Quantum Max Cut on a graph with 14 vertices and 18 edges

On 14 qubits, hᵢⱼ = (1 − SWAPᵢⱼ)/2 projects on a singlet. Bound the top eigenvalue λ of Σ hᵢⱼ over the 18 edges 1–2, 2–3, 2–11, 3–4, 3–11, 4–5, 5–6, 5–14, 6–7, 7–8, 7–10, 8–9, 9–10, 9–14, 10–11, 11–12, 12–13, 13–14.

Bounds are rounded outwards (lower ones down, upper ones up). Percentages come from the printed bounds, and the share of λ that the matching achieves is rounded down.

Any state's score bounds λ from below. A maximum cut, {1,3,5,7,9,11,13} | {2,4,6,8,10,12,14}, misses 3–11, and scores 17/2 as a product state. Singlets on the matching 1–2, 3–4, 5–14, 6–7, 8–9, 10–11, 12–13 leave 1/4 on the other edges, and score 7 + 11/4 = 9.75.

From above, a star of d edges has Σh ≤ (d+1)/2, so the positive parts of 2⟨h⟩ − 1 form a fractional matching. Its dual, yᵢ + yⱼ ≥ 1 with y = 1 on {2,4,5,7,9,11,13} (0 elsewhere), gives λ ≤ (18 + 7)/2 = 12.5.

Squares of Hermitian operators are nonnegative, and expand by h² = h and {hᵢⱼ, hᵢₖ} = (hᵢⱼ + hᵢₖ − hⱼₖ)/2.
  (8 − 6h₁,₂ − 3h₂,₃ − 2h₂,₁₁)² = 64 − 45h₁,₂ − 27h₂,₃ − 19h₂,₁₁ − 9h₁,₃ − 6h₁,₁₁ − 3h₃,₁₁, weight 2
  (4 − (h₂,₃ + h₃,₁₁) − 3h₃,₄)² = 16 − 5(h₂,₃ + h₃,₁₁) − 12h₃,₄ − 1.5(h₂,₄ + h₄,₁₁) − 0.5h₂,₁₁, weight 7
  (2 − (h₄,₅ + h₅,₆ + h₅,₁₄))² = 4 − 2(h₄,₅ + h₅,₆ + h₅,₁₄) − 0.5(h₄,₆ + h₄,₁₄ + h₆,₁₄), weight 48
  (2 − (h₆,₇ + h₇,₈ + h₇,₁₀))² = 4 − 2(h₆,₇ + h₇,₈ + h₇,₁₀) − 0.5(h₆,₈ + h₆,₁₀ + h₈,₁₀), weight 48
  (2 − (h₈,₉ + h₉,₁₀ + h₉,₁₄))² = 4 − 2(h₈,₉ + h₉,₁₀ + h₉,₁₄) − 0.5(h₈,₁₀ + h₈,₁₄ + h₁₀,₁₄), weight 48
  (4 − (h₂,₁₁ + h₃,₁₁) − 2(h₁₀,₁₁ + h₁₁,₁₂))² = 16 − 4.5(h₂,₁₁ + h₃,₁₁) − 8(h₁₀,₁₁ + h₁₁,₁₂) − 0.5h₂,₃ − (h₂,₁₀ + h₂,₁₂ + h₃,₁₀ + h₃,₁₂) − 2h₁₀,₁₂, weight 12
  (3 − 2(h₁₂,₁₃ + h₁₃,₁₄))² = 9 − 6(h₁₂,₁₃ + h₁₃,₁₄) − 2h₁₂,₁₄, weight 16
The weighted sum is ≥ 0, with constant 2×64 + 7×16 + 48×4 + 48×4 + 48×4 + 12×16 + 16×9 = 1152. Dropping non-edges, each coefficient of −h should reach 96:
  1–2: 2×45 = 90, short by 6
  2–3: 2×27 + 7×5 + 12×0.5 = 95, short by 1
  2–11: 2×19 + 7×0.5 + 12×4.5 = 95.5, short by 0.5
  3–4: 7×12 = 84, short by 12
  3–11: 2×3 + 7×5 + 12×4.5 = 95, short by 1
  4–5: 48×2 = 96
  5–6: 48×2 = 96
  5–14: 48×2 = 96
  6–7: 48×2 = 96
  7–8: 48×2 = 96
  7–10: 48×2 = 96
  8–9: 48×2 = 96
  9–10: 48×2 = 96
  9–14: 48×2 = 96
  10–11: 12×8 = 96
  11–12: 12×8 = 96
  12–13: 16×6 = 96
  13–14: 16×6 = 96
Since h ≤ 1, λ ≤ (1152 + 20.5)/96 < 12.2136.

Diagonalization certifies 11.3395 ≤ λ ≤ 11.3396. Measured from the lower end, the stars are 10% off and these squares 7.7%. At level k of a hierarchy, a semidefinite program finds the best sum of squares of degree-k polynomials in Paulis or swaps:
  Pauli level 1 (91 moments): λ ≤ 16.5757, 46% off
  swap level 1 (3094 moments, 5 s): λ ≤ 11.5795, 2.1% off
  Pauli level 2 (3094 moments, 8 s): λ ≤ 11.4092, 0.61% off

Uncertified ⟨h⟩ at swap level 1 (in brackets, the top eigenstate): 0.89 (0.90) on 1–2, 0.47 (0.46) on 2–3, 0.41 (0.43) on 2–11, 0.85 (0.90) on 3–4, 0.43 (0.29) on 3–11, 0.54 (0.46) on 4–5, 0.74 (0.77) on 5–6, 0.60 (0.58) on 5–14, 0.64 (0.59) on 6–7, 0.69 (0.71) on 7–8, 0.61 (0.61) on 7–10, 0.71 (0.70) on 8–9, 0.63 (0.63) on 9–10, 0.59 (0.59) on 9–14, 0.66 (0.63) on 10–11, 0.69 (0.71) on 11–12, 0.73 (0.71) on 12–13, 0.69 (0.68) on 13–14. The relaxation puts 24.005 on the 78 pairs within {1…7,9…14}, where a total spin ≥ 1/2 allows (13 − 1)(13 + 3)/8 = 24. That constraint alone gains almost nothing.

By the printed squares alone, the matching achieves 9.75/12.2136 ≥ 79.8% of λ.